A relativistic kinetic energy with a quartic potential in two dimensions

(a) A particle in two dimensions has H = √(p² + M²) + V with M = 1 and V = r⁴/4 (ħ = c = 1). Enclose its lowest energy E₀ with angular momentum ℓ = 2.
(b) As in (a), with V = r⁴.
(c) As in (a), with V = 9r⁴.

Bounds are rounded outwards (lower ones down, upper ones up). Gaps and percentages come from the rounded numbers as printed.

(a) Writing ψ = r²e^(2iθ)f(r) makes f a radial function in 6 dimensions, on which |p| acts as it does there. As e^(−t|p|) preserves positivity, Barta's |p| ≥ (|p|φ)/φ holds for φ > 0. On the Poisson kernel b(b² + r²)^(−7/2), and on its integral over b, |p| acts as −∂/∂b. By Cauchy–Schwarz, √(p² + M²) ≥ k|p| + M√(1 − k²) for 0 ≤ k ≤ 1.

φ = (1 + r²)^(−5/2) gives |p| ≥ 5/(1 + r²). With k = 12/13 and U = V + (12/13)(5/(1 + r²)),
  (r² + 1)(U − 12/5) = r⁶/4 + r⁴/4 − 12r²/5 + 144/65 = (r² − 3/2)²(r²/4 + 787/800) + (13/800)(r² − 9/26)² ≥ 0
so E₀ ≥ 12/5 + 5/13 = 181/65 > 2.78.

φ = (9/4 + r²)^(−7/2) gives |p| ≥ (9 − 2r²/3)/(9/4 + r²). With k = 12/13 and U = V + (12/13)((9 − 2r²/3)/(9/4 + r²)),
  (4r² + 9)(U − 101/40) = r⁶ + 9r⁴/4 − 1633r²/130 + 5463/520 = (r² − 3/2)²(r² + 5/4) + 4(r² − 719/520)² + 194/4225 ≥ 0
so E₀ ≥ 101/40 + 5/13 = 1513/520 > 2.90.

Upper bound. The state f = e^(−a²r²/2) has ⟨H⟩ ≤ √(3a² + 1) + 3/a⁴, by concavity of the root. That is least near a = 1.49, and a = 3/2 gives E₀ ≤ √31/2 + 16/27 < 3.38.

So 2.90 ≤ E₀ ≤ 3.38, a gap of 21% of the height above M + min V (2.29). Numerically (uncertified) E₀ ≈ 3.287. On the same scale the lower bounds 2.78 and 2.90 miss it by 22% and 17%, and the upper by 4.1%.

(b) φ = (1 + r²)^(−5/2) gives |p| ≥ 5/(1 + r²). With k = 12/13 and U = V + (12/13)(5/(1 + r²)),
  (r² + 1)(U − 51/16) = r⁶ + r⁴ − 51r²/16 + 297/208 = (r² − 3/4)²(r² + 5/2) + 9/416 ≥ 0
so E₀ ≥ 51/16 + 5/13 = 743/208 > 3.57.

φ = (1 + r²)^(−7/2) gives |p| ≥ (6 − r²)/(1 + r²). With k = 24/25 and U = V + (24/25)((6 − r²)/(1 + r²)),
  (r² + 1)(U − 169/50) = r⁶ + r⁴ − 217r²/50 + 119/50 = r²(r² − 1)² + 3(r² − 89/100)² + 37/10000 ≥ 0
so E₀ ≥ 169/50 + 7/25 = 183/50 = 3.66.

Upper bound. The state f = e^(−a²r²/2) has ⟨H⟩ ≤ √(3a² + 1) + 12/a⁴, by concavity of the root. That is least near a = 1.96, and a = 2 gives E₀ ≤ √13 + 3/4 < 4.36.

So 3.66 ≤ E₀ ≤ 4.36, a gap of 22% of the height above M + min V (3.22). Numerically (uncertified) E₀ ≈ 4.224. On the same scale the lower bounds 3.57 and 3.66 miss it by 20% and 18%, and the upper by 4.2%.

(c) φ = (1/4 + r²)^(−5/2) gives |p| ≥ (5/2)/(1/4 + r²). With k = 24/25 and U = V + (24/25)((5/2)/(1/4 + r²)),
  (4r² + 1)(U − 61/12) = 36r⁶ + 9r⁴ − 61r²/3 + 271/60 = 36r²(r² − 1/3)² + 33(r² − 73/198)² + 46/1485 ≥ 0
so E₀ ≥ 61/12 + 7/25 = 1609/300 > 5.36.

φ = (9/16 + r²)^(−7/2) gives |p| ≥ (9/2 − 4r²/3)/(9/16 + r²). With k = 24/25 and U = V + (24/25)((9/2 − 4r²/3)/(9/16 + r²)),
  (16r² + 9)(U − 213/40) = 144r⁶ + 81r⁴ − 2642r²/25 + 4239/200 = 144r²(r² − 3/8)² + 189(r² − 1/3)² + 7r²/100 + 39/200 ≥ 0
so E₀ ≥ 213/40 + 7/25 = 1121/200 > 5.60.

Upper bound. The state f = e^(−a²r²/2) has ⟨H⟩ ≤ √(3a² + 1) + 108/a⁴, by concavity of the root. That is least near a = 3.03, and a = 3 gives E₀ ≤ 2√7 + 4/3 < 6.63.

So 5.60 ≤ E₀ ≤ 6.63, a gap of 19% of the height above M + min V (5.41). Numerically (uncertified) E₀ ≈ 6.411. On the same scale the lower bounds 5.36 and 5.60 miss it by 19% and 15%, and the upper by 4.0%.